Raising a lower bound with cutting planes, one fixed square at a time: one C–C σ bond and one C–H σ bond of the molecule CC=C(C)N with its C1–C2 bond stretched to 3.70 Å

The molecule C₄H₉N (SMILES CC=C(C)N, with its heavy atoms numbered from the left), with its C1–C2 bond stretched from 1.50 to 3.70 Å. Bond lengths in Å: C2–H9 1.08. We keep 4 electrons in 4 atom-centred combinations of RHF/6-31G orbitals, and freeze the other 36. They are 1 = sp(C1→C2), 2 = sp(C2→C1), 3 = sp(C2→H9), 4 = s(H9).

Let a_p and b_p remove an up and a down electron from orbital p, and E_pq = a_p†a_q + b_p†b_q. Then H = Σ h_pq E_pq + ½ Σ (pq|rs) (E_pq E_rs − δ_qr E_ps) is defined by these rounded integrals, with h_pq = h_qp and (pq|rs) = (qp|rs) = (rs|pq). Any others are set to zero. That can drop small repulsion integrals, apart from their mean field, which we add to h. With that and the rounding, this H is only a model of the active space. Energies are in millihartree.
h11 = −874, h22 = −1442, h33 = −1674, h44 = −1313, h12 = −8, h13 = 9, h14 = −5, h23 = −86, h24 = 66, h34 = −436
(11|11) = 550, (11|22) = 194, (11|33) = 163, (11|44) = 135, (22|22) = 598, (22|33) = 561, (22|44) = 340, (33|33) = 822, (33|44) = 500, (44|44) = 820
(12|12) = 4, (23|23) = 56, (24|24) = 10, (34|34) = 12
(11|12) = −13, (11|14) = 3, (11|23) = 9, (11|24) = 6, (22|12) = −15, (22|13) = −3, (22|23) = 18, (22|24) = 23, (22|34) = −11, (33|12) = −22, (33|14) = −2, (33|23) = −10, (33|24) = −2, (33|34) = 3, (44|12) = −8, (44|13) = 2, (44|14) = −5, (44|23) = −18, (44|24) = −41, (44|34) = 13
(13|23) = −5, (23|24) = 2, (24|34) = −4

E₀ is the lowest energy of this finite-basis H for N↑ = 2 up and N↓ = 2 down electrons. Write u_p = a_p†a_p and d_p = b_p†b_p for the occupations. ⟨H⟩ is linear in the moments, the expectation values of normal-ordered products, which make up the reduced density matrices (RDMs). As H is real, we can take the state to be real, so that a product and its adjoint have the same moment. We also average every state over exchanging up and down, so that ⟨d1⟩ = ⟨u1⟩ and so on. Minimizing ⟨H⟩ over all values of the moments that meet a chosen set of necessary conditions is a semidefinite program, and gives a lower bound (the variational 2-RDM method, or bootstrap).

The N-representability conditions that we impose are:
- Sum rules: ⟨(N↑ − 2)X⟩ = ⟨(N↓ − 2)X⟩ = 0, where X is 1, a_p†a_q or b_p†b_q.
- The square O†O has ⟨O†O⟩ ≥ 0 for every real combination O of the operators in a chosen basis, so that their moment matrix ⟨A†B⟩ is positive semidefinite. It has a block for each way of changing N↑ and N↓, up to exchanging them: a†a (with b†b and 1), a†b, aa, ba, a†a†, a†b†, a and a†. Complete blocks give the P (pair), Q (hole pair) and G (particle–hole) conditions.

For a cubic operator O, the three-body terms cancel in the anticommutator {O†, O} = O†O + OO†, which we take as its square. So ⟨{O†, O}⟩ ≥ 0 is one more condition on the same moments (Erdahl). Cubic operators in the basis get blocks of their own, with entries ⟨{A†, B}⟩. The blocks are a†aa (with b†ba) and b†aa, which if complete give the T2 condition, and aaa and baa, which give T1.

This H is small enough to diagonalize, so we do that first. To make a trial state, we take the main kets of the exact lowest state, and optimize and round their amplitudes. This trial state, which we don't normalize, gives an upper bound. In its kets, pq creates the singlet pair a_p†b_q† + a_q†b_p†, and pp creates a_p†b_p†.
ψ = 500|12 34⟩ + 475|12 33⟩ + 356|12 44⟩ + 140|11 33⟩ + 122|22 34⟩ + 120|11 34⟩ − 114|14 33⟩ + 112|22 33⟩ + 94|22 44⟩ + 77|13 44⟩ + 71|11 44⟩ − 17|24 33⟩ + 16|14 23⟩ + 11|11 24⟩ + 11|23 44⟩ − 10|11 22⟩ + 9|13 22⟩ − 9|14 22⟩ + 6|11 23⟩
Its energy is U ≈ −4211.324, and its correlation energy, counted from the determinant of its most occupied natural orbitals, is 130. The orbitals hold 1.00, 0.98, 1.13 and 0.89 electrons. By the gap we mean U minus the lower bound, and by a gain or loss a rise or fall of the lower bound. We also use E₀ to judge our progress and decide when to stop.

We start with every linear and quadratic operator in the basis. The bound is then −4212.515.

Instead of enlarging the basis, we now add cutting planes: single conditions ⟨{O†, O}⟩ ≥ 0, in which O has up to 5 terms with fixed coefficients. The most violated cut on a few operators is the lowest eigenvector of their moment matrix at the minimizer. We also try 1 − θ times that matrix plus θ times the trial state's, which favours an O that nearly annihilates ψ. The eigenvectors are scaled and rounded to integers.

If the square averages to −v at the minimizer and to s in ψ, then moving the minimizer a fraction v/(v + s) of the way to ψ satisfies the cut. So its gain has the ceiling gap × v/(v + s). At each step we search the cubic operators for small sets that give a violated cut, and shortlist up to ten by cheap estimates that use ψ. We make their cuts for θ = 0, 0.5, 0.8 and 0.95, and discard any that the minimizer satisfies. We try the rest by solving again, and keep the best. Those that we show or work through are picked afterwards: the winner, and a random sample that favours cuts from the same set. Choices are made before rounding, and ties or very near ties are broken arbitrarily. Gains, losses and computed bounds follow from the rounded gaps, so a very small gain or loss shows as zero. Moments, matrix entries, weights and other diagnostics are each rounded from unrounded values, so they can disagree in the last digits, or show as zero when small. Numbers are computed in floating point unless they are called proved. Proved bounds are rounded outwards, and the windows between them come from the printed numbers, as do percentages. By the minimizer we mean the optimal moments, taken near their analytic centre if they aren't unique.

Step 1, showing only what we keep:
step | gap | θ | O | ⟨{O†, O}⟩ | in ψ | ceiling | gain
1 | 1.191 | 0.8 | 28 b2†a2a1 + 7 b4†a2a1 + 5 b2†a3a1 + b1†a3a1 − b2†a4a2 | −1.0 | 0.05 | 1.13 | 0.342

The dual solution is a certificate: it writes ⟨H⟩ as the bound plus nonnegative terms, such as weighted squares. A term's slack is its value in ψ, so the slacks add up to the gap and show where the bound, or ψ, falls short. In a tight certificate, an operator's square can therefore have a large weight only if the operator nearly annihilates ψ. A certificate's split into squares isn't unique, so squares that we quote in different places can come from different splits.

Step 2. The gap is 0.849. We try 26 cuts, and show 7.
Slack in each block or other part of the certificate, leaving out any that rounds to zero: a†a 0.50, a†b 0.07, aa 0.01, ba 0.10, a†a† 0.01, a†b† 0.13, cuts 0.03.
The minimizer has ⟨u2d4⟩ = 0.2234 (0.2208 in ψ) and ⟨u2u4⟩ = 0.2094 (0.2118 in ψ). For A = b4†a4a2, B = b3†a3a2, C = b2†a3a1, D = b2†a3a2 and F = b4†a3a1,
⟨{A†, A}⟩ = ⟨u4⟩ + ⟨u2u4⟩ − ⟨u2d4⟩ − ⟨u4d4⟩ = 0.277048
⟨{A†, B}⟩ = −⟨a3†b4†b3a4⟩ = −0.283641, ⟨{B†, B}⟩ = ⟨u3⟩ + ⟨u2u3⟩ − ⟨u2d3⟩ − ⟨u3d3⟩ = 0.300564
⟨{A†, C}⟩ = 0, ⟨{B†, C}⟩ = −⟨a1†b3†b2a2⟩ = −0.012075, ⟨{C†, C}⟩ = ⟨u2⟩ + ⟨u1u3⟩ − ⟨u1d2⟩ − ⟨u2d3⟩ = 0.04045
⟨{A†, D}⟩ = −⟨a2†b4†b3a4⟩ = 0.02905, ⟨{B†, D}⟩ = ⟨a2†a3⟩ − ⟨d2a2†a3⟩ − ⟨d3a2†a3⟩ = 0.01696, ⟨{C†, D}⟩ = ⟨u3a1†a2⟩ − ⟨d2a1†a2⟩ = 0.02172, ⟨{D†, D}⟩ = ⟨u2⟩ + ⟨u2u3⟩ − ⟨u2d2⟩ − ⟨u2d3⟩ = 0.4737
⟨{A†, F}⟩ = ⟨a1†a3†a4a2⟩ = 0.12118, ⟨{B†, F}⟩ = −⟨a1†b3†b4a2⟩ = −0.12357, ⟨{C†, F}⟩ = ⟨a2†a4⟩ − ⟨d1a2†a4⟩ − ⟨d3a2†a4⟩ = 0.03037, ⟨{D†, F}⟩ = −⟨a1†b2†b4a2⟩ = 0.001, ⟨{F†, F}⟩ = ⟨u4⟩ + ⟨u1u3⟩ − ⟨u1d4⟩ − ⟨u3d4⟩ = 0.2098
In ψ, these entries are 0.28105; −0.282374, 0.29448; 0, −0.011534, 0.03895; 0.0293, 0.01702, 0.01864, 0.469; 0.1184, −0.11975, 0.0304, 0.0037, 0.2096.
θ | O | ⟨{O†, O}⟩ | in ψ | ceiling | gain
0 | 40A + 37B + 16C − 5D − 4F | −1.0 | 1.2 | 0.39 | 0.021
0.5 | 34A + 32B + 14C − 4D − 3F | −0.78 | 0.64 | 0.47 | 0.025
0.95 | 35A + 33B + 14C − 4D − 3F | −0.83 | 0.65 | 0.48 | 0.027
0.95 | 40 b1†a4a3 + 4 b2†a3a1 − b4†a3a1 + b4†a4a2 | −0.40 | 0.12 | 0.65 | 0.025
0.5 | 40 b3†a4a3 − 10 b3†a3a2 − 7 b4†a4a2 − 4 b3†a4a2 − 2 b2†a4a2 | −0.59 | 0.48 | 0.47 | 0.025
0.5 | 40 b3a2a1 − 10 b3a4a1 + 7 b4a3a1 + 4 b3a3a1 + 2 b2a3a1 | −0.59 | 0.48 | 0.47 | 0.025
0.5 | 34 b4a3a1 − 32 b3a4a1 + 14 b2a4a2 + 4 b2a4a1 − 3 b4a4a2 | −0.78 | 0.64 | 0.47 | 0.025
We keep the square of 35 b4†a4a2 + 33 b3†a3a2 + 14 b2†a3a1 − 4 b2†a3a2 − 3 b4†a3a1. To see why b4†a4a2 and b3†a3a2 go together, note that b4†a4a2|12 34⟩ = −b3†a3a2|12 34⟩ and b4†a4a2|14 23⟩ = b3†a3a2|12 34⟩. In ψ, |12 34⟩ and |14 23⟩ have amplitudes 500 and 16, so they cancel in b4†a4a2 + 0.97 b3†a3a2. Its square averages to 0.010 in ψ, against 0.28 for b4†a4a2 alone.

Step 3. The gap is 0.822. We try 24 cuts, and show 9.
Terms with most slack, taking at most one from each block: the square of d4 + u4 − 0.78 u1 − 0.78 d1 + … with weight 163 has 0.17; the square of a3†b3† + 0.68 a4†b4† + 0.68 a3†b4† + 0.68 a4†b3† + … with weight 116 has 0.11.
The minimizer has ⟨u1d3⟩ = 0.2938 (0.2910 in ψ) and ⟨a1†b2†b3a3⟩ = 0.010 (0.003 in ψ; coefficient −20 in ⟨H⟩). For A = b1†a4a3, B = b3†a4a2 and C = b4†a3a2,
⟨{A†, A}⟩ = ⟨u1⟩ − ⟨u1d3⟩ − ⟨u1d4⟩ + ⟨u3u4⟩ = 0.00031
⟨{A†, B}⟩ = −⟨a1†b2†b3a3⟩ = −0.0099, ⟨{B†, B}⟩ = ⟨u3⟩ + ⟨u2u4⟩ − ⟨u2d3⟩ − ⟨u3d4⟩ = 0.2166
⟨{A†, C}⟩ = ⟨a1†b2†b4a4⟩ = 0.0058, ⟨{B†, C}⟩ = −⟨a3†b3†b4a4⟩ = −0.1963, ⟨{C†, C}⟩ = ⟨u4⟩ + ⟨u2u3⟩ − ⟨u2d4⟩ − ⟨u3d4⟩ = 0.205
In ψ, these entries are 0.000367; −0.00322, 0.2167; 0.00165, −0.1973, 0.2068.
θ | O | ⟨{O†, O}⟩ | in ψ | ceiling | gain
0 | 24A + 4B + 3C | −0.29 | 0.42 | 0.34 | 0.031
0.5 | 34A + 4B + 3C | −0.55 | 0.48 | 0.44 | 0.047
0.8 | 40A + 3B + 2C | −0.54 | 0.49 | 0.43 | 0.035
0.5 | 35 b1†a4a3 + 6 b3†a4a2 + 5 b4†a3a2 + 3 b1†a2a1 + b3†a4a1 | −0.77 | 0.56 | 0.48 | 0.048
0.5 | 37 b1†a4a3 + b2†a4a2 + b4†a4a2 | −0.39 | 0.18 | 0.56 | 0.034
0 | 29 b1a2a1 − b2a3a1 − b4a3a1 | −0.23 | 0.20 | 0.44 | 0.020
0 | 29 b1a2a1 − 9 b2a4a1 + 9 b1a4a2 − 2 b4a3a1 − b2a3a1 | −0.93 | 0.44 | 0.56 | 0.010
0.95 | 40 b1a2a1 − 3 b3a3a1 + 2 b4a4a1 | −0.54 | 0.49 | 0.43 | 0.035
0.8 | 40 b1a2a1 − 4 b3a3a1 + 3 b4a4a1 | −0.68 | 0.55 | 0.45 | 0.046
We keep the square of 35 b1†a4a3 + 6 b3†a4a2 + 5 b4†a3a2 + 3 b1†a2a1 + b3†a4a1.

Step 4. The gap is 0.774. We try 17 cuts, and show 6.
The minimizer has ⟨a2†b3†b2a3⟩ = −0.014 (−0.008 in ψ; coefficient 112 in ⟨H⟩) and ⟨u2d2⟩ = 0.02868 (0.02837 in ψ). For A = b2†a2a1, B = b3†a3a1 and C = b1†a3a1,
⟨{A†, A}⟩ = ⟨u2⟩ + ⟨u1u2⟩ − ⟨u1d2⟩ − ⟨u2d2⟩ = 0.00076
⟨{A†, B}⟩ = −⟨a2†b3†b2a3⟩ = 0.0137, ⟨{B†, B}⟩ = ⟨u3⟩ + ⟨u1u3⟩ − ⟨u1d3⟩ − ⟨u3d3⟩ = 0.272
⟨{A†, C}⟩ = −⟨a1†b2†b3a2⟩ = −0.0124, ⟨{B†, C}⟩ = ⟨a1†a3⟩ − ⟨d1a1†a3⟩ − ⟨d3a1†a3⟩ = −0.003, ⟨{C†, C}⟩ = ⟨u1⟩ + ⟨u1u3⟩ − ⟨u1d1⟩ − ⟨u1d3⟩ = 0.455
In ψ, these entries are 0.000594; 0.00843, 0.274; −0.0112, −0.004, 0.46.
θ | O | ⟨{O†, O}⟩ | in ψ | ceiling | gain
0 | 35A − 2B + C | −0.30 | 0.34 | 0.36 | 0.020
0.5 | 40A − 2B + C | −0.41 | 0.28 | 0.46 | 0.027
0.8 | 40A + C − B | −0.14 | 0.12 | 0.42 | 0.003
0.5 | 23 b1†a4a3 − 12 b3†a4a3 − 2 b4†a3a2 + b2†a4a2 | −0.58 | 0.14 | 0.62 | 0.083
0 | 33 b2†a2a1 − 2 b3†a3a1 − b2†a3a2 | −0.38 | 0.32 | 0.42 | 0.031
0.5 | 23 b1a2a1 − 12 b3a2a1 − 2 b4a4a1 − b2a3a1 | −0.58 | 0.14 | 0.62 | 0.083
We keep the square of 23 b1†a4a3 − 12 b3†a4a3 − 2 b4†a3a2 + b2†a4a2. Note that b1†a4a3|24 33⟩ = b2†a4a2|12 34⟩. These kets have amplitudes −17 and 500 in ψ, so they cancel in b1†a4a3 + 0.034 b2†a4a2. Its square averages to 0.00013 in ψ, against 0.00037 for b1†a4a3 alone.

Step 5. The gap is 0.691. We try 19 cuts, and show 6.
The minimizer has ⟨a2†b3†b2a3⟩ = −0.012 (−0.008 in ψ; coefficient 112 in ⟨H⟩) and ⟨u2d2⟩ = 0.02858 (0.02837 in ψ). For A = b2†a2a1, B = b3†a3a1 and C = b1†a3a1,
⟨{A†, A}⟩ = ⟨u2⟩ + ⟨u1u2⟩ − ⟨u1d2⟩ − ⟨u2d2⟩ = 0.00059
⟨{A†, B}⟩ = −⟨a2†b3†b2a3⟩ = 0.0122, ⟨{B†, B}⟩ = ⟨u3⟩ + ⟨u1u3⟩ − ⟨u1d3⟩ − ⟨u3d3⟩ = 0.272
⟨{A†, C}⟩ = −⟨a1†b2†b3a2⟩ = −0.0112, ⟨{B†, C}⟩ = ⟨a1†a3⟩ − ⟨d1a1†a3⟩ − ⟨d3a1†a3⟩ = −0.004, ⟨{C†, C}⟩ = ⟨u1⟩ + ⟨u1u3⟩ − ⟨u1d1⟩ − ⟨u1d3⟩ = 0.46
In ψ, these entries are 0.00059; 0.0084, 0.274; −0.0112, −0.004, 0.46.
θ | O | ⟨{O†, O}⟩ | in ψ | ceiling | gain
0 | 40A − 2B + C | −0.34 | 0.28 | 0.38 | 0.017
0.5 | 40A + C − B | −0.19 | 0.12 | 0.42 | 0.004
0.5 | 29 b2†a2a1 − 21 b3†a3a1 − 19 b4†a4a1 + b1†a3a1 | −1.1 | 0.25 | 0.56 | 0.013
0.5 | 33 b4†a4a3 + 8 b2†a4a3 − 5 b4†a3a2 + 3 b3†a3a2 − 2 b2†a3a2 | −0.70 | 0.25 | 0.51 | 0.049
0.95 | 40 b4a2a1 + 7 b2a2a1 − 6 b4a4a1 + 3 b3a4a1 − 2 b2a4a1 | −0.87 | 0.31 | 0.51 | 0.043
0.5 | 40 b2a4a3 − b1a4a2 + b3a4a2 | −0.19 | 0.12 | 0.42 | 0.004
We keep the square of 33 b4†a4a3 + 8 b2†a4a3 − 5 b4†a3a2 + 3 b3†a3a2 − 2 b2†a3a2.

Step 6. The gap is 0.642. We try 18 cuts, and show 8.
The minimizer has ⟨a2†b3†b2a3⟩ = −0.013 (−0.008 in ψ; coefficient 112 in ⟨H⟩). For A = b2†a2a1, B = b3†a3a1, C = b4†a4a1 and D = b1†a3a1,
⟨{A†, A}⟩ = ⟨u2⟩ + ⟨u1u2⟩ − ⟨u1d2⟩ − ⟨u2d2⟩ = 0.000907
⟨{A†, B}⟩ = −⟨a2†b3†b2a3⟩ = 0.013114, ⟨{B†, B}⟩ = ⟨u3⟩ + ⟨u1u3⟩ − ⟨u1d3⟩ − ⟨u3d3⟩ = 0.27202
⟨{A†, C}⟩ = −⟨a2†b4†b2a4⟩ = −0.012277, ⟨{B†, C}⟩ = −⟨a3†b4†b3a4⟩ = −0.28286, ⟨{C†, C}⟩ = ⟨u4⟩ + ⟨u1u4⟩ − ⟨u1d4⟩ − ⟨u4d4⟩ = 0.29431
⟨{A†, D}⟩ = −⟨a1†b2†b3a2⟩ = −0.01206, ⟨{B†, D}⟩ = ⟨a1†a3⟩ − ⟨d1a1†a3⟩ − ⟨d3a1†a3⟩ = −0.00386, ⟨{C†, D}⟩ = −⟨a1†b4†b3a4⟩ = 0.0161, ⟨{D†, D}⟩ = ⟨u1⟩ + ⟨u1u3⟩ − ⟨u1d1⟩ − ⟨u1d3⟩ = 0.456
In ψ, these entries are 0.000594; 0.008434, 0.27394; −0.00903, −0.282374, 0.2914; −0.0112, −0.0044, 0.0156, 0.46.
θ | O | ⟨{O†, O}⟩ | in ψ | ceiling | gain
0 | 17A − 13B − 12C + D | −0.67 | 0.10 | 0.56 | 0.038
0.5 | 19A − 15B − 14C + D | −0.87 | 0.094 | 0.58 | 0.039
0.8 | 20A − 17B − 16C + D | −1.0 | 0.10 | 0.58 | 0.038
0.95 | 40B + 38C − 16A − D | −2.1 | 0.27 | 0.57 | 0.044
0.5 | 19 b2†a2a1 − 15 b3†a3a1 − 14 b4†a4a1 − b2†a3a2 | −0.88 | 0.073 | 0.59 | 0.039
0.5 | 19 b2a4a3 + 15 b3a4a2 − 14 b4a3a2 − b2a4a1 | −0.88 | 0.073 | 0.59 | 0.039
0.95 | 40 b3a4a2 − 38 b4a3a2 + 16 b2a4a3 − b1a4a2 | −2.1 | 0.27 | 0.57 | 0.044
0 | 11 b2a4a3 + 9 b3a4a2 − 8 b4a3a2 | −0.19 | 0.17 | 0.34 | 0.017
We keep the square of 40 b3†a3a1 + 38 b4†a4a1 − 16 b2†a2a1 − b1†a3a1. Note that (b3†a3a1)†|12 34⟩ = −(b4†a4a1)†|12 34⟩ and (b3†a3a1)†|14 23⟩ = (b4†a4a1)†|12 34⟩. In ψ, |12 34⟩ and |14 23⟩ have amplitudes 500 and 16, so they cancel in the adjoint of b3†a3a1 + 0.97 b4†a4a1. Its square averages to 0.0003 in ψ, against 0.27 for b3†a3a1 alone.

Step 7. The gap is 0.598. We try 12 cuts, and show 6.
Terms with most slack: the square of u4 + d4 − 0.85 u1 − 0.85 d1 + … with weight 117 has 0.09; the square of b1†a4a3 + 0.17 b3†a4a2 + 0.14 b4†a3a2 + 0.09 b1†a2a1 + … with weight 120 has 0.06; the square of b4†a4a3 + 0.24 b2†a4a3 − 0.15 b4†a3a2 + 0.09 b3†a3a2 + … with weight 222 has 0.05.
The minimizer has ⟨u1d3⟩ = 0.2926 (0.2910 in ψ). For A = b1†a4a3, B = b2†a3a1, C = b3†a4a1, D = b3†a4a2 and F = b4†a4a2,
⟨{A†, A}⟩ = ⟨u1⟩ − ⟨u1d3⟩ − ⟨u1d4⟩ + ⟨u3u4⟩ = 0.000422
⟨{A†, B}⟩ = ⟨a1†b1†b4a2⟩ = −0.00331, ⟨{B†, B}⟩ = ⟨u2⟩ + ⟨u1u3⟩ − ⟨u1d2⟩ − ⟨u2d3⟩ = 0.0403
⟨{A†, C}⟩ = −⟨a1†b1†b3a3⟩ = 0.0019, ⟨{B†, C}⟩ = −⟨a2†b4†b3a3⟩ = −0.027, ⟨{C†, C}⟩ = ⟨u3⟩ + ⟨u1u4⟩ − ⟨u1d3⟩ − ⟨u3d4⟩ = 0.20
⟨{A†, D}⟩ = −⟨a1†b2†b3a3⟩ = −0.00584, ⟨{B†, D}⟩ = 0, ⟨{C†, D}⟩ = ⟨u4a1†a2⟩ − ⟨d3a1†a2⟩ = −0.037, ⟨{D†, D}⟩ = ⟨u3⟩ + ⟨u2u4⟩ − ⟨u2d3⟩ − ⟨u3d4⟩ = 0.22
⟨{A†, F}⟩ = −⟨a1†b2†b3a4⟩ = −0.0066, ⟨{B†, F}⟩ = 0, ⟨{C†, F}⟩ = −⟨a1†b4†b3a2⟩ = −0.102, ⟨{D†, F}⟩ = ⟨a3†a4⟩ − ⟨d2a3†a4⟩ − ⟨d4a3†a4⟩ = 0.035, ⟨{F†, F}⟩ = ⟨u4⟩ + ⟨u2u4⟩ − ⟨u2d4⟩ − ⟨u4d4⟩ = 0.28
In ψ, these entries are 0.000367; −0.00301, 0.0389; 0.0008, −0.026, 0.20; −0.0032, 0, −0.035, 0.22; −0.0022, 0, −0.104, 0.035, 0.28.
θ | O | ⟨{O†, O}⟩ | in ψ | ceiling | gain
0 | 37A + 4B + C + D + F | −0.26 | 0.18 | 0.35 | 0.020
0.5 | 40A + 4B + C + D + F | −0.31 | 0.16 | 0.39 | 0.024
0.8 | 40 b1†a4a3 + 3 b2†a3a1 + 2 b3†a4a2 + b4†a3a2 | −0.12 | 0.19 | 0.231 | 0.004
0.8 | 20 b2†a2a1 − 14 b3†a4a1 − 14 b4†a3a1 + 4 b4†a4a1 − b3†a3a2 | −0.50 | 0.14 | 0.47 | 0.003
0.8 | 40 b1a2a1 − 4 b2a4a2 − b3a3a1 − b4a3a1 + b3a3a2 | −0.31 | 0.16 | 0.39 | 0.024
0 | 40 b1a2a1 − 4 b3a3a1 + 3 b4a4a1 − 2 b2a4a2 | −0.18 | 0.37 | 0.196 | 0.014
We keep the square of 40 b1†a4a3 + 4 b2†a3a1 + b3†a4a1 + b3†a4a2 + b4†a4a2.

Step 8. The gap is 0.574. We try 14 cuts, and show 7.
The minimizer has ⟨a1†b2†b3a4⟩ = 0.007 (0.002 in ψ; coefficient 0 in ⟨H⟩). For A = b1a2a1, B = b4a3a1, C = b3a4a1 and D = b2a3a1,
⟨{A†, A}⟩ = 1 − 2⟨u1⟩ − ⟨u2⟩ + ⟨u1u2⟩ + ⟨u1d1⟩ + ⟨u1d2⟩ = 0.000454
⟨{A†, B}⟩ = ⟨a1†b2†b3a4⟩ = 0.006667, ⟨{B†, B}⟩ = 1 − ⟨u1⟩ − ⟨u3⟩ − ⟨u4⟩ + ⟨u1u3⟩ + ⟨u1d4⟩ + ⟨u3d4⟩ = 0.27904
⟨{A†, C}⟩ = ⟨a1†b2†b4a3⟩ = 0.00754, ⟨{B†, C}⟩ = ⟨a3†b4†b3a4⟩ = 0.2827, ⟨{C†, C}⟩ = 1 − ⟨u1⟩ − ⟨u3⟩ − ⟨u4⟩ + ⟨u1u4⟩ + ⟨u1d3⟩ + ⟨u3d4⟩ = 0.2968
⟨{A†, D}⟩ = ⟨a1†b2†b3a2⟩ = 0.01208, ⟨{B†, D}⟩ = −⟨a2†a4⟩ + ⟨d1a2†a4⟩ + ⟨d3a2†a4⟩ = −0.0307, ⟨{C†, D}⟩ = ⟨a2†b3†b4a3⟩ = 0.0189, ⟨{D†, D}⟩ = 1 − ⟨u1⟩ − ⟨u2⟩ − ⟨u3⟩ + ⟨u1u3⟩ + ⟨u1d2⟩ + ⟨u2d3⟩ = 0.449
In ψ, these entries are 0.000367; 0.00223, 0.2810; 0.00313, 0.2824, 0.2945; 0.01118, −0.0304, 0.0192, 0.452.
θ | O | ⟨{O†, O}⟩ | in ψ | ceiling | gain
0 | 40A − 6B + 5C − 2D | −0.21 | 0.21 | 0.287 | 0.006
0.5 | 40A − 5B + 4C − 2D | −0.16 | 0.24 | 0.230 | 0.004
0.8 | 40A − 4B + 3C − D | −0.12 | 0.19 | 0.222 | 0.004
0.8 | 35 b2†a2a1 + 18 b1†a2a1 + 9 b2†a3a1 + 3 b1†a3a1 − b4†a3a1 | −0.35 | 0.19 | 0.37 | 0.008
0.5 | 27 b2†a4a1 + 24 b1†a4a2 − 13 b3†a2a1 − 5 b4†a3a1 + b4†a4a2 | −0.30 | 0.24 | 0.32 | 0.019
0.95 | 40 b1†a4a3 + 4 b4†a4a2 + 3 b3†a3a2 + b2†a4a2 | −0.12 | 0.19 | 0.222 | 0.004
0 | 27 b2a3a2 − 23 b1a3a1 − 13 b3a4a3 + 5 b4a4a2 − b4a3a1 | −0.29 | 0.27 | 0.30 | 0.018
We keep the square of 27 b2†a4a1 + 24 b1†a4a2 − 13 b3†a2a1 − 5 b4†a3a1 + b4†a4a2.

Step 9. The gap is 0.555. We try 10 cuts, and show 4.
The minimizer has ⟨u3u4⟩ = 0.01045 (0.01078 in ψ) and ⟨a2†a3⟩ = 0.0461 (0.0473 in ψ; coefficient −344 in ⟨H⟩). For A = b3a4a3, B = b4a4a2, C = b3a4a2, D = b4a3a1 and F = b1a3a2,
⟨{A†, A}⟩ = 1 − 2⟨u3⟩ − ⟨u4⟩ + ⟨u3u4⟩ + ⟨u3d3⟩ + ⟨u3d4⟩ = 0.007366
⟨{A†, B}⟩ = ⟨a2†b4†b3a3⟩ = 0.027055, ⟨{B†, B}⟩ = 1 − ⟨u2⟩ − 2⟨u4⟩ + ⟨u2u4⟩ + ⟨u2d4⟩ + ⟨u4d4⟩ = 0.21005
⟨{A†, C}⟩ = −⟨a2†a3⟩ + ⟨u4a2†a3⟩ + ⟨d3a2†a3⟩ = 0.02803, ⟨{B†, C}⟩ = −⟨a3†a4⟩ + ⟨d2a3†a4⟩ + ⟨d4a3†a4⟩ = −0.03405, ⟨{C†, C}⟩ = 1 − ⟨u2⟩ − ⟨u3⟩ − ⟨u4⟩ + ⟨u2u4⟩ + ⟨u2d3⟩ + ⟨u3d4⟩ = 0.2720
⟨{A†, D}⟩ = −⟨a1†b4†b3a4⟩ = 0.0158, ⟨{B†, D}⟩ = ⟨a1†a3†a4a2⟩ = 0.1202, ⟨{C†, D}⟩ = 0, ⟨{D†, D}⟩ = 1 − ⟨u1⟩ − ⟨u3⟩ − ⟨u4⟩ + ⟨u1u3⟩ + ⟨u1d4⟩ + ⟨u3d4⟩ = 0.279
⟨{A†, F}⟩ = −⟨a1†b2†b4a3⟩ = −0.0077, ⟨{B†, F}⟩ = ⟨a1†b3†b4a4⟩ = −0.0100, ⟨{C†, F}⟩ = ⟨a1†b3†b4a3⟩ = 0.0074, ⟨{D†, F}⟩ = ⟨a1†b2†b1a4⟩ = −0.049, ⟨{F†, F}⟩ = 1 − ⟨u1⟩ − ⟨u2⟩ − ⟨u3⟩ + ⟨u1d2⟩ + ⟨u1d3⟩ + ⟨u2u3⟩ = 0.474
In ψ, these entries are 0.007475; 0.02640, 0.2096; 0.02841, −0.03462, 0.2739; 0.0156, 0.1184, 0, 0.281; −0.00313, −0.0095, 0.0071, −0.050, 0.472.
θ | O | ⟨{O†, O}⟩ | in ψ | ceiling | gain
0 | 40A − 6B − 5C + D + F | −0.19 | 0.51 | 0.151 | 0.005
0.5 | 40A − 6B − 5C | −0.094 | 0.24 | 0.156 | 0.001
0.5 | 28 b2†a2a1 + 18 b1†a2a1 + 9 b2†a3a1 + 3 b1†a3a1 − b4†a3a1 | −0.37 | 0.19 | 0.37 | 0.014
0.8 | 40 b3†a2a1 + 6 b4†a3a1 + 5 b3†a3a1 | −0.094 | 0.24 | 0.156 | 0.001
We keep the square of 28 b2†a2a1 + 18 b1†a2a1 + 9 b2†a3a1 + 3 b1†a3a1 − b4†a3a1.

Step 10. The gap is 0.541. We try 20 cuts, and show 8.
The minimizer has ⟨a2†a3⟩ = 0.0461 (0.0473 in ψ; coefficient −344 in ⟨H⟩) and ⟨u2d2⟩ = 0.0292 (0.0284 in ψ). For A = b2†a2a1, B = b3†a2a1, C = b2†a4a1 and D = b4†a3a1,
⟨{A†, A}⟩ = ⟨u2⟩ + ⟨u1u2⟩ − ⟨u1d2⟩ − ⟨u2d2⟩ = 0.000835
⟨{A†, B}⟩ = ⟨a2†a3⟩ − ⟨d1a2†a3⟩ − ⟨d2a2†a3⟩ = −0.001527, ⟨{B†, B}⟩ = ⟨u3⟩ + ⟨u1u2⟩ − ⟨u1d3⟩ − ⟨u2d3⟩ = 0.00739
⟨{A†, C}⟩ = ⟨u1a2†a4⟩ − ⟨d2a2†a4⟩ = 0.00196, ⟨{B†, C}⟩ = −⟨a2†b2†b4a3⟩ = −0.00051, ⟨{C†, C}⟩ = ⟨u2⟩ + ⟨u1u4⟩ − ⟨u1d2⟩ − ⟨u2d4⟩ = 0.0286
⟨{A†, D}⟩ = −⟨a2†b3†b2a4⟩ = −0.00128, ⟨{B†, D}⟩ = −⟨a2†b4†b3a3⟩ = −0.02707, ⟨{C†, D}⟩ = −⟨a2†b3†b4a4⟩ = 0.0220, ⟨{D†, D}⟩ = ⟨u4⟩ + ⟨u1u3⟩ − ⟨u1d4⟩ − ⟨u3d4⟩ = 0.210
In ψ, these entries are 0.0005936; −0.000891, 0.007475; 0.002013, −0.000286, 0.0291; −0.00098, −0.026405, 0.02233, 0.2096.
θ | O | ⟨{O†, O}⟩ | in ψ | ceiling | gain
0 | 23A + 11B − 3C + 2D | −0.15 | 0.089 | 0.34 | 0.008
0.5 | 16A + 6B − 2C + D | −0.056 | 0.016 | 0.42 | 0.009
0.8 | 17A + 6B − 2C + D | −0.057 | 0.015 | 0.43 | 0.009
0.95 | 18A + 6B − 2C + D | −0.057 | 0.015 | 0.43 | 0.008
0.5 | 33 b3†a2a1 + 31 b2†a2a1 + 5 b4†a3a1 + 3 b3†a3a1 − b2†a3a2 | −0.89 | 0.074 | 0.50 | 0.024
0.5 | 36 b2†a2a1 + 13 b3†a2a1 + 2 b4†a3a1 − b2†a3a2 | −0.35 | 0.088 | 0.43 | 0.019
0.5 | 33 b3a4a3 + 31 b2a4a3 − 5 b4a4a2 − 3 b3a4a2 − b2a4a1 | −0.89 | 0.074 | 0.50 | 0.024
0.5 | 36 b2a4a3 + 13 b3a4a3 − 2 b4a4a2 − b2a4a1 | −0.35 | 0.088 | 0.43 | 0.019
We keep the square of 33 b3†a2a1 + 31 b2†a2a1 + 5 b4†a3a1 + 3 b3†a3a1 − b2†a3a2.

Step 11. The gap is 0.517. We try 20 cuts, and show 7.
The minimizer has ⟨a1†b2†b3a3⟩ = 0.0043 (0.0032 in ψ; coefficient −20 in ⟨H⟩) and ⟨a1†b2†b4a4⟩ = 0.0007 (0.0016 in ψ; coefficient 0 in ⟨H⟩). For A = b1a2a1, B = b3a3a1, C = b4a4a1, D = b1a3a1 and F = b3a4a1,
⟨{A†, A}⟩ = 1 − 2⟨u1⟩ − ⟨u2⟩ + ⟨u1u2⟩ + ⟨u1d1⟩ + ⟨u1d2⟩ = 0.000471
⟨{A†, B}⟩ = ⟨a1†b2†b3a3⟩ = 0.00427, ⟨{B†, B}⟩ = 1 − ⟨u1⟩ − 2⟨u3⟩ + ⟨u1u3⟩ + ⟨u1d3⟩ + ⟨u3d3⟩ = 0.21714
⟨{A†, C}⟩ = ⟨a1†b2†b4a4⟩ = 0.00067, ⟨{B†, C}⟩ = ⟨a3†b3†b4a4⟩ = 0.19692, ⟨{C†, C}⟩ = 1 − ⟨u1⟩ − 2⟨u4⟩ + ⟨u1u4⟩ + ⟨u1d4⟩ + ⟨u4d4⟩ = 0.20575
⟨{A†, D}⟩ = −⟨a2†a3⟩ + ⟨u1a2†a3⟩ + ⟨d1a2†a3⟩ = −0.00040, ⟨{B†, D}⟩ = −⟨a1†a3⟩ + ⟨d1a1†a3⟩ + ⟨d3a1†a3⟩ = 0.0039, ⟨{C†, D}⟩ = ⟨a1†b3†b4a4⟩ = −0.0100, ⟨{D†, D}⟩ = 1 − 2⟨u1⟩ − ⟨u3⟩ + ⟨u1u3⟩ + ⟨u1d1⟩ + ⟨u1d3⟩ = 0.0331
⟨{A†, F}⟩ = ⟨a1†b2†b4a3⟩ = 0.00792, ⟨{B†, F}⟩ = −⟨a3†a4⟩ + ⟨u1a3†a4⟩ + ⟨d3a3†a4⟩ = 0.0402, ⟨{C†, F}⟩ = −⟨a3†a4⟩ + ⟨d1a3†a4⟩ + ⟨d4a3†a4⟩ = −0.0363, ⟨{D†, F}⟩ = ⟨a1†b3†b4a3⟩ = 0.0070, ⟨{F†, F}⟩ = 1 − ⟨u1⟩ − ⟨u3⟩ − ⟨u4⟩ + ⟨u1u4⟩ + ⟨u1d3⟩ + ⟨u3d4⟩ = 0.297
In ψ, these entries are 0.000367; 0.00322, 0.2167; 0.00165, 0.19732, 0.20683; −0.00055, 0.0044, −0.0095, 0.0318; 0.00313, 0.0405, −0.0356, 0.0071, 0.294.
θ | O | ⟨{O†, O}⟩ | in ψ | ceiling | gain
0 | 21A − 7B + 7C + 3D + F | −0.16 | 0.15 | 0.267 | 0.007
0.5 | 17A − 5B + 5C + 2D + F | −0.093 | 0.041 | 0.36 | 0.008
0.8 | 20A − 5B + 5C + 2D + F | −0.11 | 0.047 | 0.36 | 0.007
0.95 | 40A − 9B + 9C + 4D + 2F | −0.27 | 0.18 | 0.31 | 0.004
0.8 | 40 b1†a4a3 + 15 b4†a4a3 + 3 b3†a4a2 + b2†a4a2 + b3†a3a2 | −0.61 | 0.21 | 0.38 | 0.018
0.8 | 38 b1†a4a3 + 4 b4†a4a3 + b2†a4a2 + b3†a4a2 | −0.19 | 0.066 | 0.38 | 0.015
0 | 35 b1a2a1 + 10 b4a2a1 − 2 b3a3a1 − b2a3a1 | −0.35 | 0.34 | 0.262 | 0.014
We keep the square of 40 b1†a4a3 + 15 b4†a4a3 + 3 b3†a4a2 + b2†a4a2 + b3†a3a2.

Step 12. The gap is 0.499. We try 18 cuts, and show 6.
The minimizer has ⟨a2†b4†b2a4⟩ = 0.0111 (0.0090 in ψ; coefficient 20 in ⟨H⟩) and ⟨u2d2⟩ = 0.0291 (0.0284 in ψ). For A = b2†a2a1, B = b3†a4a1, C = b4†a3a1, D = b4†a4a1 and F = b3†a3a2,
⟨{A†, A}⟩ = ⟨u2⟩ + ⟨u1u2⟩ − ⟨u1d2⟩ − ⟨u2d2⟩ = 0.000678
⟨{A†, B}⟩ = −⟨a2†b3†b2a4⟩ = −0.000863, ⟨{B†, B}⟩ = ⟨u3⟩ + ⟨u1u4⟩ − ⟨u1d3⟩ − ⟨u3d4⟩ = 0.20287
⟨{A†, C}⟩ = −⟨a2†b3†b2a4⟩ = −0.000863, ⟨{B†, C}⟩ = −⟨a3†b3†b4a4⟩ = −0.19697, ⟨{C†, C}⟩ = ⟨u4⟩ + ⟨u1u3⟩ − ⟨u1d4⟩ − ⟨u3d4⟩ = 0.21032
⟨{A†, D}⟩ = −⟨a2†b4†b2a4⟩ = −0.01112, ⟨{B†, D}⟩ = ⟨a3†a4⟩ − ⟨d1a3†a4⟩ − ⟨d4a3†a4⟩ = 0.03619, ⟨{C†, D}⟩ = ⟨u1a3†a4⟩ − ⟨d4a3†a4⟩ = 0.03562, ⟨{D†, D}⟩ = ⟨u4⟩ + ⟨u1u4⟩ − ⟨u1d4⟩ − ⟨u4d4⟩ = 0.2932
⟨{A†, F}⟩ = ⟨a1†b3†b2a3⟩ = 0.0008, ⟨{B†, F}⟩ = ⟨a1†a4†a3a2⟩ = 0.1048, ⟨{C†, F}⟩ = −⟨a1†b3†b4a2⟩ = −0.12267, ⟨{D†, F}⟩ = 0, ⟨{F†, F}⟩ = ⟨u3⟩ + ⟨u2u3⟩ − ⟨u2d3⟩ − ⟨u3d3⟩ = 0.296
In ψ, these entries are 0.00059; −0.00098, 0.20374; −0.00098, −0.197315, 0.20958; −0.00903, 0.03556, 0.0356, 0.2914; 0.0005, 0.1063, −0.1197, 0, 0.294.
θ | O | ⟨{O†, O}⟩ | in ψ | ceiling | gain
0 | 24A − 17B − 17C + 5D − F | −0.53 | 0.18 | 0.37 | 0.002
0.5 | 25A − 17B − 17C + 5D − F | −0.56 | 0.18 | 0.38 | 0.002
0.8 | 40A − 28C − 27B + 8D − 2F | −1.5 | 0.48 | 0.38 | 0.002
0 | 16 b2†a4a3 + 11 b1†a4a2 + 5 b2†a4a1 + 4 b3†a4a3 − 2 b2†a4a2 | −0.10 | 0.20 | 0.166 | 0.007
0 | 16 b2a2a1 − 11 b1a3a1 + 5 b2a3a2 + 4 b3a2a1 + 2 b2a3a1 | −0.10 | 0.20 | 0.166 | 0.007
0.5 | 25 b2a4a3 − 17 b3a3a2 + 17 b4a4a2 + 5 b4a3a2 − b3a4a1 | −0.56 | 0.18 | 0.38 | 0.002
We keep the square of 16 b2†a4a3 + 11 b1†a4a2 + 5 b2†a4a1 + 4 b3†a4a3 − 2 b2†a4a2.

Steps 13 to 20, showing only what we keep:
step | gap | θ | O | ⟨{O†, O}⟩ | in ψ | ceiling | gain
13 | 0.492 | 0 | 29 b1†a4a2 + 17 b2†a4a1 − 16 b4†a2a1 + 4 b2†a3a2 − 3 b4†a3a1 | −0.48 | 0.28 | 0.31 | 0.015
14 | 0.477 | 0.5 | 22 b1†a4a2 − 20 b1†a4a3 + 16 b2†a4a3 − 4 b1†a3a1 − 3 b2†a4a2 | −0.41 | 0.095 | 0.39 | 0.012
15 | 0.465 | 0.95 | 37 b2†a2a1 + 35 b4†a4a1 + 34 b3†a3a1 − 4 b3†a4a1 − 4 b4†a3a1 | −1.2 | 0.02 | 0.46 | 0.006
16 | 0.459 | 0 | 22 b1†a2a1 + 15 b4†a2a1 + 9 b2†a3a1 + 3 b1†a3a1 − 2 b4†a4a1 | −0.20 | 0.19 | 0.235 | 0.012
17 | 0.447 | 0 | 24 b2†a2a1 − 16 b3†a4a1 − 16 b4†a3a1 + 5 b4†a4a1 − b3†a3a2 | −0.53 | 0.20 | 0.32 | 0.002
18 | 0.445 | 0 | 20 b1†a4a2 − 18 b1†a2a1 + 10 b3†a4a3 + 7 b2†a3a2 − 3 b2†a4a2 | −0.23 | 0.55 | 0.131 | 0.003
19 | 0.442 | 0 | 24 b1†a4a3 + 12 b4†a4a2 + 11 b3†a3a2 + 2 b2†a4a2 − b2†a3a2 | −0.17 | 0.13 | 0.250 | 0.006
20 | 0.436 | 0.5 | 22 b1†a4a3 − 9 b3†a4a3 + 2 b1†a2a1 − b1†a4a1 − b4†a3a2 | −0.077 | 0.022 | 0.34 | 0.008

With 20 cuts, the bound is −4211.752 and the gap is 0.428. We stop here, because our limited search finds no candidate that gains much, though a wider one might. These are the cuts' weights in the final certificate, and what each is now worth:
step | gain when added | weight now | loss if removed now
1 | 0.342 | 0.28 | 0.073
2 | 0.027 | 0 | 0.000
3 | 0.048 | 0 | 0.000
4 | 0.083 | 0 | 0.000
5 | 0.049 | 0.15 | 0.033
6 | 0.044 | 0.051 | 0.061
7 | 0.024 | 0.037 | 0.002
8 | 0.019 | 0.10 | 0.022
9 | 0.014 | 0 | 0.000
10 | 0.024 | 0.064 | 0.035
11 | 0.018 | 0.11 | 0.031
12 | 0.007 | 0 | 0.000
13 | 0.015 | 0.057 | 0.015
14 | 0.012 | 0.086 | 0.028
15 | 0.006 | 0.0074 | 0.003
16 | 0.012 | 0.091 | 0.013
17 | 0.002 | 0.010 | 0.003
18 | 0.003 | 0.023 | 0.004
19 | 0.006 | 0.076 | 0.006
20 | 0.008 | 0.15 | 0.008
Putting the cuts' terms into the basis instead (23 more operators), so that the solver can choose the coefficients, leaves a gap of 0.047.

For comparison, we can always take the most violated cut that we find, with θ = 0. That gives these cuts and gaps: 9 b2†a2a1 − 5 b3†a3a1 − 4 b4†a4a1 → 1.084; 22 b1†a4a3 + 9 b2†a4a2 + 8 b1†a4a1 + 2 b3†a4a2 → 1.036; 18 b1†a4a3 + 7 b4†a2a1 + 6 b3†a4a2 + 5 b1†a2a1 + 5 b4†a3a2 → 1.008; 11 b1†a4a3 − 9 b3†a4a3 + 3 b1†a2a1 + b2†a4a2 − b4†a3a2 → 0.917; 8 b3†a3a1 + 7 b3†a4a1 + 7 b4†a3a1 + 6 b4†a4a1 + 5 b3†a4a3 → 0.909; 40 b2†a2a1 + 7 b3†a4a2 + 6 b4†a3a2 − 3 b3†a3a1 − 2 b4†a4a2 → 0.771; 20 b3†a2a1 + 16 b2†a2a1 + 3 b4†a3a1 − 2 b4†a4a1 + b1†a3a1 → 0.708; 25 b2†a4a3 + 11 b1†a4a2 − 3 b2†a4a2 + 3 b3†a4a1 + 2 b4†a3a1 → 0.686; 5 b2†a2a1 − 4 b3†a4a1 − 4 b4†a3a1 − 3 b3†a4a3 + b4†a4a1 → 0.678; 13 b1†a4a3 + 4 b1†a3a1 + 4 b2†a3a2 + b3†a4a2 → 0.674. After as many cuts, the search above had 0.517.

Completing every cubic block would leave a gap of 0.006.

The sum-of-squares certificate for the conditions that we chose, rounded to rational numbers and verified in exact arithmetic, proves E₀ ≥ −4211.752.

With the trial state, we have proved −4211.752 ≤ E₀ ≤ −4211.323, a window of 0.429, or 0.33% of ψ's correlation energy. Our earlier diagonalization gave E₀ ≈ −4211.330, so the lower bound is off by 0.422 and the upper by 0.007.